A particle in a wavy disc with the harmonics 1 and 6

A hard wall follows (1.5ρ cos t, ρ sin t), with ρ = 1 + 0.3 cos t − 0.02 cos 6t. Bound the lowest eigenvalue λ of the continuum −∇² inside.

Bounds, including those on the sums u and v, are rounded outwards (lower ones down, upper ones up). Percentages come from the printed bounds.

The area is 1.5678π, so Faber–Krahn gives λ ≥ 3.688. In polar coordinates, these two sums solve −∇²ψ = k²ψ exactly, for k = 1.96 and 2.01:

u = J₀(1.96r) + 0.63 J₁(1.96r) cos θ + 0.69 J₂(1.96r) cos 2θ + 0.15 J₃(1.96r) cos 3θ + 0.78 J₄(1.96r) cos 4θ − 1.2 J₅(1.96r) cos 5θ − 0.51 J₆(1.96r) cos 6θ
v = J₀(2.01r) + 0.73 J₁(2.01r) cos θ + 0.64 J₂(2.01r) cos 2θ + 0.31 J₃(2.01r) cos 3θ + 0.53 J₄(2.01r) cos 4θ − 0.84 J₅(2.01r) cos 5θ − 0.59 J₆(2.01r) cos 6θ

Along the part of the wall that symmetry doesn't repeat, with each term rounded to four decimals and left out if that gives zero:

t | r, θ | u on the wall | v on the wall
0° | 1.920, 0.0° | −0.4018 + 0.0175 + 0.2875 + 0.0622 + 0.1911 − 0.1272 − 0.0186 = 0.0107 | −0.4026 − 0.0081 + 0.2540 + 0.1309 + 0.1377 − 0.0976 − 0.0244 = −0.0101
15° | 1.898, 10.1° | −0.4003 + 0.0281 + 0.2749 + 0.0532 + 0.1414 − 0.0773 − 0.0086 = 0.0114 | −0.4027 + 0.0047 + 0.2438 + 0.1121 + 0.1020 − 0.0594 − 0.0113 = −0.0108
30° | 1.781, 21.1° | −0.3790 + 0.0828 + 0.2353 + 0.0261 + 0.0160 + 0.0252 + 0.0076 = 0.0140 | −0.3898 + 0.0706 + 0.2126 + 0.0555 + 0.0116 + 0.0194 + 0.0100 = −0.0101
45° | 1.545, 33.7° | −0.2696 + 0.1721 + 0.1291 − 0.0090 − 0.0746 + 0.0526 + 0.0057 = 0.0063 | −0.2938 + 0.1814 + 0.1197 − 0.0195 − 0.0546 + 0.0409 + 0.0075 = −0.0184
60° | 1.295, 49.1° | −0.0668 + 0.2011 − 0.0445 − 0.0282 − 0.0580 + 0.0104 − 0.0010 = 0.0130 | −0.0978 + 0.2247 − 0.0420 − 0.0615 − 0.0428 + 0.0081 − 0.0013 = −0.0126
75° | 1.122, 68.1° | 0.1110 + 0.1307 − 0.1967 − 0.0222 + 0.0016 − 0.0123 − 0.0007 = 0.0114 | 0.0800 + 0.1491 − 0.1874 − 0.0486 + 0.0012 − 0.0097 − 0.0009 = −0.0163
90° | 1.020, 90.0° | 0.2244 − 0.2433 + 0.0265 + 0.0006 = 0.0082 | 0.1950 − 0.2329 + 0.0197 + 0.0008 = −0.0174
105° | 0.960, 111.9° | 0.2923 − 0.1366 − 0.1622 + 0.0151 + 0.0009 + 0.0060 − 0.0003 = 0.0152 | 0.2644 − 0.1580 − 0.1556 + 0.0333 + 0.0007 + 0.0047 − 0.0004 = −0.0109
120° | 0.951, 130.9° | 0.3029 − 0.2399 − 0.0317 + 0.0136 − 0.0197 − 0.0025 − 0.0002 = 0.0225 | 0.2753 − 0.2776 − 0.0304 + 0.0300 − 0.0147 − 0.0020 − 0.0002 = −0.0196
135° | 1.004, 146.3° | 0.2421 − 0.3033 + 0.0918 + 0.0036 − 0.0176 − 0.0077 + 0.0005 = 0.0094 | 0.2131 − 0.3495 + 0.0879 + 0.0079 − 0.0131 − 0.0061 + 0.0007 = −0.0591
150° | 1.058, 158.9° | 0.1814 − 0.3356 + 0.1889 − 0.0095 + 0.0030 − 0.0026 + 0.0004 = 0.0260 | 0.1514 − 0.3852 + 0.1806 − 0.0210 + 0.0023 − 0.0021 + 0.0006 = −0.0734
165° | 1.045, 169.9° | 0.1958 − 0.3554 + 0.2354 − 0.0177 + 0.0220 + 0.0060 − 0.0003 = 0.0858 | 0.1660 − 0.4083 + 0.2251 − 0.0389 + 0.0163 + 0.0047 − 0.0005 = −0.0356
180° | 1.020, 180.0° | 0.2244 − 0.3634 + 0.2433 − 0.0193 + 0.0265 + 0.0084 − 0.0006 = 0.1193 | 0.1950 − 0.4183 + 0.2329 − 0.0425 + 0.0197 + 0.0066 − 0.0008 = −0.0074

A fine grid with a bound on the second derivative proves u ≥ 0.0061 and v ≤ −0.0072 on the whole wall. As v(0) = 1, a nodal domain of v lies inside, so λ ≤ 2.01² = 4.0401. If u were negative somewhere inside, that nodal domain would have the level 1.96², and so by Faber–Krahn an area of at least 1.505π. For r ≤ 0.3, |Jₘ(x)| ≤ (x/2)ᵐ/m! gives u ≥ J₀(0.588) − 0.216 > 0. The remaining area 1.4778π is too small. So u is positive, and by Barta λ ≥ 1.96² = 3.8416. Linear programs for the coefficients, which must leave a margin for the gaps in the grid, give:

highest order | lower | upper | gap/upper | time
0 | 1.56 | none found | – | 0.1 s
1 | 2.43 | 5.56 | 56% | 0.4 s
2 | 3.56 | 4.41 | 19% | 0.5 s
4 | 3.79 | 4.08 | 7.1% | 0.5 s
7 | 3.903 | 3.964 | 1.5% | 0.9 s
11 | 3.929 | 3.940 | 0.28% | 1.1 s
17 | 3.9299 | 3.9393 | 0.24% | 1.8 s

The best lower bound, 3.9299, beats Faber–Krahn by 6.6%.